Anisotropic two-photon Rabi model: bounds on ⟨a†a⟩

A doublet (σz = ±1, σ₊ = σ₋† = |↑⟩⟨↓|) couples to an untruncated oscillator a. In units of a's quantum,
H = a†a + 0.1σz + 0.1(a²σ₊ + a†²σ₋) + 0.4(a†²σ₊ + a²σ₋).
Enclose ⟨a†a⟩ in the lowest of the states that H connects to |0,↓⟩ (no quanta).

Bounds are rounded outwards (lower ones down, upper ones up), and pivots are rounded down. Widths come from the printed numbers.

a²σ₊ annihilates |0,↓⟩, and a†²σ₊ and a†²σ₋ alternately generate |0,↓⟩, |2,↑⟩, |4,↓⟩, |6,↑⟩, |8,↓⟩, …. In this chain d(n) = ⟨n|H|n⟩ and β(n) = ⟨n−1|H|n⟩², counting sites from 0.
|4j,↓⟩: d(2j) = 4j − 0.1, β(2j) = 0.01(4j)(4j−1).
|4j+2,↑⟩: d(2j+1) = (4j+2) + 0.1 = 4j + 2.1, β(2j+1) = 0.16(4j+2)(4j+1).
Thus d = −0.1, 2.1, 3.9, 6.1, 7.9, 10.1, 11.9, 14.1, … and β = 0, 0.32, 0.12, 4.8, 0.56, 14.4, 1.32, 29.12, ….

The lowest state is a trial state for H + εa†a, whose lowest level therefore obeys E(ε) ≤ E(0) + ε⟨a†a⟩. So E(0) is needed from above, and E(±ε) from below. The state ψ = (100, −25, 3, −1) has Σψ² = 10635 and Σdψ² = −1000 + 1312.5 + 35.1 + 6.1 = 353.7, and the links subtract 2(2500√0.32 + 75√0.12 + 3√4.8) ≥ 2893.5, so ⟨H⟩ ≤ (353.7 − 2893.5)/10635 ≤ −0.2388. Its own value of a†a, (1250 + 36 + 6)/10635 ≈ 0.121, is no bound.

For ε = 0.05, d(2j) = 4.2j − 0.1 and d(2j+1) = 4.2j + 2.2. For any weight q > 0, a link can lower the energy by at most qψ(n)² + (β/q)ψ(n−1)², by a completed square. So H ≥ diag R, with R(n) = d(n) − q(n) − β(n+1)/q(n+1) and q(0) = 0. The weights q(2j) = 0.625(4j) and q(2j+1) = 0.625(4j+2) give
R(2j) = 4.2j − 0.1 − 0.625(4j) − 0.256(4j+1) = 0.676j − 0.356,
R(2j+1) = 4.2j + 2.2 − 0.625(4j+2) − 0.016(4j+3) = 1.636j + 0.902.
Beyond site 3, R(n) ≥ R(4) = 0.996 ≥ x = −0.2335, so there the pivots of H − x, eliminated inwards by p(n) = d(n) − x − β(n+1)/p(n+1), are at least q(n). From q(4) = 5, rounding down:
p(3): 6.6335 − 0.56/5 → 6.5215
p(2): 4.3335 − 4.8/6.5215 → 3.5974
p(1): 2.4335 − 0.12/3.5974 → 2.4001
p(0): 0.1335 − 0.32/2.4001 → 0.0001
All are positive, so E(0.05) ≥ −0.2335.

For ε = −0.05, d(2j) = 3.8j − 0.1 and d(2j+1) = 3.8j + 2. The same q gives R(2j) = 0.276j − 0.356 and R(2j+1) = 1.236j + 0.702. Beyond site 3, R(n) ≥ R(4) = 0.196 ≥ x = −0.2452, and from q(4) = 5:
p(3): 6.0452 − 0.56/5 → 5.9332
p(2): 3.9452 − 4.8/5.9332 → 3.1361
p(1): 2.2452 − 0.12/3.1361 → 2.2069
p(0): 0.1452 − 0.32/2.2069 → 0.0002
So E(−0.05) ≥ −0.2452.

Hence ⟨a†a⟩ ≥ (−0.2335 + 0.2388)/0.05 = 0.106 and ⟨a†a⟩ ≤ (−0.2388 + 0.2452)/0.05 = 0.128. With more digits in the energies, and ⟨a†a⟩ ≈ 0.117 as the scale:
last site kept | ε | lower | upper | width/⟨a†a⟩
1 | ±0.1 | 0.07 | 0.44 | 3.2
1 | ±0.01 | −0.16 | 0.39 | 4.7
1 | ±0.001 | −2.60 | 2.83 | 46
3 | ±0.1 | 0.107 | 0.128 | 0.18
3 | ±0.01 | 0.1147 | 0.1184 | 0.032
3 | ±0.001 | 0.108 | 0.125 | 0.15
7 | ±0.1 | 0.107 | 0.128 | 0.18
7 | ±0.01 | 0.1155 | 0.1176 | 0.018
7 | ±0.001 | 0.11644 | 0.11665 | 0.0018

The curvature −E″(0) ≈ 0.19 adds about 0.19|ε| to the width at small ε, while errors in the energies are divided by |ε|. From the row with last site 7 and ε = ±0.001, 0.11644 ≤ ⟨a†a⟩ ≤ 0.11665.